A Landau-level droplet of eight spin-polarized fermions at L = 59 with dipolar repulsion: bounds from smaller clusters

Eight spin-polarized fermions in the plane are restricted to one Landau level, with orbitals of angular momentum 0, 1, 2, … and total angular momentum L = 59, which leaves 2,857 states. A pair of relative angular momentum m (odd) has the energy V_m = 2(2m − 3)!!/(2m)!!, which is 1/r³ in the lowest level, scaled. Bound the least interaction energy E.

Bounds are rounded outwards (lower ones down, upper ones up), the certificate's constant down, and the first term of each S(x) up. Gaps come from the printed numbers.

The energy is Σ V_m n_m, where n_m ≥ 0 is the mean number of pairs with that m, so conditions on the n_m bound it from below. The m of the 28 pairs sum to 8/2 times the part of L that isn't in the centre of mass, so Σ m n_m ≤ 8·59/2 = 236, a mean m ≤ 59/7. The optimum, on the convex hull of V_m, is n₇ = 8 and n₉ = 20, with V₇ = 33/1024 and V₉ = 715/32768, so E ≥ 8·(33/1024) + 20·(715/32768) → 0.69.

The guiding-centre structure factor at wave number √x is a mean square. Averaged over directions, that says S(x) = 4 exp(x/2) + Σ n_m L_m(x) ≥ 0, with Laguerre's L_m. With the first term rounded up, that optimum has S(0.4) ≈ 4.89 + 8·(−0.458) + 20·(−0.492) ≈ −8.6. Imposing it at 19 points up to x = 5 gives 1.61, at n₃ ≈ 8.22, n₅ ≈ 8.48, n₁₃ ≈ 7.81, n₁₉ ≈ 2.94 and n₂₁ ≈ 0.549 (rounded afterwards). The rounded certificate is V_m ≥ 0.1915 − 0.00996 m + 0.153 L_m(0.4) + 0.0657 L_m(0.5) + 0.0436 L_m(1.2) for m = 1, 3, …, 59, so E ≥ 28·0.1915 − 0.00996·236 − 0.153·4.89 − 0.0657·5.14 − 0.0436·7.29 ≥ 1.60. The unrounded certificate, which isn't printed, proves the stronger 1.61.

Clusters give another bound. Let e_k(M) be the least energy of k particles with angular momentum M. Any k of the eight have the same energy per pair as the whole, and a mean internal M ≤ 59(k − 1)/7, so the lower convex hull of e_k over all M ≤ 59 bounds that energy. Only M near the mean are listed, but the hull also takes in the others, bounded by diagonalization or by the hull for k − 1.
k = 3, mean M ≤ 118/7: for M = 12 to 21, e₃ ≥ 0.1508, 0.1508, 0.1508, 0.1009, 0.1009, 0.1009, 0.0739, 0.0739, 0.0739, 0.0571. The hull rests on M = 15 and 18, so E ≥ (28/3)·[(8/21)·0.1009 + (13/21)·0.0739] ≥ 0.78.
k = 4, mean M ≤ 177/7: for M = 21 to 30, e₄ ≥ 0.3708, 0.2854, 0.2854, 0.2782, 0.2782, 0.2098, 0.2098, 0.2064, 0.2064, 0.1618. The hull rests on M = 22 and 26, so E ≥ (28/6)·[(5/28)·0.2854 + (23/28)·0.2098] ≥ 1.04.

From above, the best single configuration, in the orbitals 0, 1, 7, 8, 9, 10, 11, 13, has n₁, n₃, …, n₁₅ ≈ 3.63, 5.10, 4.52, 3.81, 2.41, 1.46, 1.27, 1.57 and, from all its unrounded n_m, E ≤ 4.78. Diagonalization gives 2.09, 7.06, 4.29, 2.89, 2.44, 2.09, 1.79, 1.49 and E ≤ 3.45, with one unit of L in the centre of mass.
bound | largest matrix | E ≥ | gap/3.45 | time
pairs | 1 | 0.69 | 80% | –
pairs and S(x) | 1 | 1.61 | 53% | 70 ms
k = 3 | 37 | 0.78 | 77% | 20 ms
k = 4 | 297 | 1.04 | 70% | 70 ms

For L = 56 to 61, the best of these methods, rerun at each L, put E in [1.74, 3.66], [1.69, 3.66], [1.65, 3.45], [1.61, 3.45], [1.57, 3.24], [1.53, 3.24].